Periodic minorants for the fluxonium potential φ² − 16 cos φ − 8 cos 2φ

A Josephson junction shunted by an inductor, at zero flux, has H = 4n² + V in units of its charging energy, with V = φ² − 16 cos φ − 8 cos 2φ. Here n = −i d/dφ, and φ runs over the whole line. Bound the two lowest levels, E₀ and E₁.

Bounds, including those on π² and E₁ − E₀, are rounded outwards (lower ones down, upper ones up). Gaps come from the printed numbers.

Replacing the cosines by −24 leaves an oscillator of frequency 4, so E₀ ≥ −22.00 and E₁ ≥ −18.00. To do better, take a whole number M, put z = cos(φ/M), and keep the first J of the positive terms in φ² = M²[2(1 − z) + (1/3)(1 − z)² + (4/45)(1 − z)³ + …], for |φ| ≤ πM. Neumann cuts at ±πM only lower the levels, so in each parity the lesser of the inner level and the least V outside is a lower bound. With M = 3, V > 64.2 outside, as π² > 9.8, and J = 1 gives V ≥ −256z⁶ + 384z⁴ − 64z³ − 144z² + 30z + 26 inside. The inner problem's lowest even and odd states ψ have the sign of a factor G, so μₜ = ∫zᵗGψ dφ are moments of a positive measure (Handy and Bessis). Write (H − E)Gh(z) = GR, with primes for d/dz. Then ∫GRψ dφ = 0 is their recursion.
For E₀, with G = 1 and μ₀ = 1:
  R = ((4/9)z² − 4/9)h″ + (4/9)zh′ + (−256z⁶ + 384z⁴ − 64z³ − 144z² + 30z + 26 − E)h
  −256μₜ₊₆ + 384μₜ₊₄ − 64μₜ₊₃ − 144μₜ₊₂ + 30μₜ₊₁ + [(2/9)(2t² + 117) − E]μₜ − (4/9)t(t − 1)μₜ₋₂ = 0
  μ₆ = (26 − E + 30μ₁ − 144μ₂ − 64μ₃ + 384μ₄)/256
  μ₇ = (238μ₁ − 9Eμ₁ + 270μ₂ − 1296μ₃ − 576μ₄ + 3456μ₅)/2304
  μ₈ = (686 − 27E + 810μ₁ − 3388μ₂ − 18Eμ₂ − 1188μ₃ + 7776μ₄ − 1152μ₅)/4608
At E = −15.2,
  h = z⁸ − 4z⁷ + 6.4z⁶ − 5.24z⁵ + 2.5z⁴ − 1.01z³ + 0.5235z² − 0.20814z + 0.0350874
  h′ = 8z⁷ − 28z⁶ + 38.4z⁵ − 26.2z⁴ + 10z³ − 3.03z² + 1.047z − 0.20814
  h″ = 56z⁶ − 168z⁵ + 192z⁴ − 104.8z³ + 30z² − 6.06z + 1.047
  R = −256z¹⁴ + 1024z¹³ − 1254.4z¹² − 258.56z¹¹ + 1929.6z¹⁰ − 1557.2z⁹ + (213062/1125)z⁸ + (5627608/28125)z⁷ + (56723018/703125)z⁶ − (2599687/28125)z⁵ − (61094579/1406250)z⁴ + (249510061/5625000)z³ − (1998049/937500)z² − (7382879/1500000)z + 36760033/37500000
R is positive for −1 < z < 1. As h > 0 too, the local energy E + R/h exceeds E, and E₀ > −15.2 (Barta).
For E₁, with G = sin(φ/6) and μ₀ = 1:
  R = ((4/9)z² − 4/9)h″ + ((8/9)z + 4/9)h′ + (−256z⁶ + 384z⁴ − 64z³ − 144z² + 30z + 235/9 − E)h
  −256μₜ₊₆ + 384μₜ₊₄ − 64μₜ₊₃ − 144μₜ₊₂ + 30μₜ₊₁ + [(1/9)(4t² + 4t + 235) − E]μₜ + (4/9)tμₜ₋₁ − (4/9)t(t − 1)μₜ₋₂ = 0
  μ₆ = (235 − 9E + 270μ₁ − 1296μ₂ − 576μ₃ + 3456μ₄)/2304
  μ₇ = (4 + 243μ₁ − 9Eμ₁ + 270μ₂ − 1296μ₃ − 576μ₄ + 3456μ₅)/2304
  μ₈ = (689 − 27E + 826μ₁ − 3370μ₂ − 18Eμ₂ − 1188μ₃ + 7776μ₄ − 1152μ₅)/4608
At E = −3,
  h = z⁸ − 5z⁶ + 4z⁵ + 6z⁴ − 11.8z³ + 8.26z² − 2.897z + 0.451
  h′ = 8z⁷ − 30z⁵ + 20z⁴ + 24z³ − 35.4z² + 16.52z − 2.897
  h″ = 56z⁶ − 150z⁴ + 80z³ + 72z² − 70.8z + 16.52
  R = −256z¹⁴ + 1664z¹² − 1088z¹¹ − 3600z¹⁰ + 4906.8z⁹ + (160774/225)z⁸ − (5508014/1125)z⁷ + (3154282/1125)z⁶ + (443876/1125)z⁵ − (991454/1125)z⁴ + (76789/375)z³ + (283037/4500)z² − (15557/450)z + 6749/1500
R is positive for −1 < z < 1, with minimum 0.0010 at z ≈ 0.901. Also h > 0, so E₁ > −3.

The table has the best bounds found for other M and J too, each with an exactly checked h. Diagonalization guides the choice of M, E and the highest moment, and the times leave out the lower orders run first. The gap is from E₀'s lower bound to its best upper bound, which is given below, relative to E₁ − E₀ ≈ 16.7.

M | J | highest moment in either parity | E₀ ≥ | E₁ ≥ | gap | seconds
3 | 1 | 32 | −14.7589 | 1.919 | 1.1×10⁻⁴ | 1
3 | 2 | 40 | −14.757182 | 1.93216 | 2.4×10⁻⁶ | 2
4 | 1 | 48 | −14.75811 | 1.9252 | 5.8×10⁻⁵ | 3
4 | 3 | 48 | −14.7571464 | 1.9326628 | 2.8×10⁻⁷ | 4
5 | 4 | 56 | −14.7571443 | 1.9326683 | 1.5×10⁻⁷ | 7
6 | 8 | 64 | −14.7571429 | 1.9326687 | 6.6×10⁻⁸ | 13

For M = 4 and J = 3 the potential is (−46080z⁸ + 92160z⁶ − 63360z⁴ − 64z³ + 17712z² − 2112z + 664)/45. Moments up to z⁸, z¹², z¹⁶, z²⁰, z²⁴, z³² and z⁴⁰ give E₀ ≥ −24.1, −16.9, −15.27, −14.853, −14.773, −14.75746 and −14.7571464.

From above, a Gaussian of variance v, and φ times it, have the energies
  1/v + v − 16 exp(−0.5v) − 8 exp(−2v)
  3/v + 3v − 16(1 − v) exp(−0.5v) − 8(1 − 4v) exp(−2v)

oscillator states of each parity | v | E₀ ≤ | E₁ ≤
1 | 0.2 | −14.63 | 2.95
4 | 0.3 | −14.75668 | 1.9371
12 | 0.3 | −14.7571418 | 1.9326706
45 | 0.4 | −14.7571418 | 1.9326705

So the best bounds put the transition energy E₁ − E₀ in [16.6898105, 16.6898134].